Exactly solvable pieces for the spin-1 Heisenberg model on the bond-decorated fluorite net, J = (1, 2/3)

Spins 1 sit on the infinite fluorite net with an extra site on every bond. Its 3D cell has eleven sites (A, B1, B2, C1 to C8), and C7(0,0,−1) is C7 shifted by (0,0,−1) cells. Each cell's 16 bonds form two symmetry classes:
class 1, J₁ = 1: A–C1, A–C2, A–C3, A–C4, A–C5, A–C6, A–C7(0,0,−1), A–C8 (making eight-arm stars)
class 2, J₂ = 2/3: B1–C2, B1–C4(0,−1,0), B1–C7, B1–C8(−1,0,0), B2–C1(0,0,−1), B2–C3, B2–C5(1,0,0), B2–C6(0,1,0) (making four-arm stars)
H = Σ J Sᵢ·Sⱼ counts each bond once, with ħ = 1. Bound the ground-state energy per site, e.

Decimal bounds are rounded outwards (lower ones down, upper ones up). Gaps and percentages come from the printed numbers.

Let cₖ be the mean of ⟨S·S⟩ over class k. The classes have 8/11 and 8/11 bonds per site, so e = (8/11)c₁ + (16/33)c₂. An operator inequality on a small piece, averaged over its symmetry copies, constrains c₁ and c₂ in any state. Minimizing e under such constraints gives a lower bound. A piece's sites are numbered as listed, and a sum of spins shares its letter with its quantum number.

Single bonds allow −2 ≤ c₁, c₂ ≤ 1, so e ≥ −80/33, with the optimum c = (−2, −2).

Stars.
(a) On the four-arm star {B1, C2, C7, C4(0,−1,0), C8(−1,0,0)}, K = S₂+S₃+S₄+S₅ and T = S₁+K give S₁·K = (1/2)T(T+1) − (1/2)K(K+1) − 1, with minimum −5 at (K, T) = (4, 3) (next −4 at (3, 2), then −3 at (2, 1)). Its four bonds of class 2 give 4c₂ ≥ −5, which the last optimum's −8 violates.
(b) On the eight-arm star {A, C1, C2, C3, C4, C5, C6, C8, C7(0,0,−1)}, K = S₂+…+S₉ and T = S₁+K give S₁·K = (1/2)T(T+1) − (1/2)K(K+1) − 1, with minimum −9 at (K, T) = (8, 7) (next −8 at (7, 6), then −7 at (6, 5)). Its eight bonds of class 1 give 8c₁ ≥ −9, which the last optimum's −16 violates.
By (a) and (b), e = (4/33)(4c₂) + (1/11)(8c₁) ≥ −20/33 − 9/11 = −47/33, now at c = (−9/8, −5/4).

Trial states give upper bounds.
Put C1, C2, C3, C4, C5, C6, C7 and C8 down and A, B1 and B2 up in every cell. Then 8 of 8 and 8 of 8 bonds are antiparallel, so c = (−1, −1) and e ≤ −40/33 < −1.2121.
On each antiparallel bond, with i up and j down, now apply exp(−2iθ SˣᵢSʸⱼ), and write s = sin θ, u = cos θ. These gates commute, and a partner of spin S shortens a site's mean spin by u^(2S). Summing 2S over a site's partners gives m = 16 (A), 8 (B1, B2) and 4 (C1, C2, C3, C4, C5, C6, C7, C8). With g = uᵐ⁻¹, a gated bond's ⟨S·S⟩ is multiplied by gᵢgⱼ + s(gᵢ + gⱼ):
  c₁ = −u¹⁸ − su³ − su¹⁵
  c₂ = −u¹⁰ − su³ − su⁷
At s = 0.13, c ≈ (−1.0989, −1.1675) and e ≤ −1.3652.

Each row keeps the pieces above it, except in the last column. Gaps run from the exact fractions above to the −1.3652 of the gated state, relative to its magnitude.
pieces added | inequalities kept for these pieces (the strongest for each left side) | e ≥ | gap | e ≥ from these and single bonds
single bonds | 4 | −2.4243 | 78% | −2.4243
stars | 3 | −1.4243 | 4.3% | −1.4243
Of the inequalities kept in all rows together, one isn't printed above, as no bound in the table needs it.

So −1.4243 ≤ e ≤ −1.3652. The gated state leaves slack 0.3300 in (a) and 0.2088 in (b). Multiplied by 4/33 and 1/11, that is 68% and 32% of the gap of 0.0591. With e ≤ −1.3652, the inequalities above force −1.125 ≤ c₁ ≤ −1.043; −1.250 ≤ c₂ ≤ −1.128. Separable pairs have c₁ ≥ −1 and c₂ ≥ −1, so there are entangled bonds in classes 1 and 2.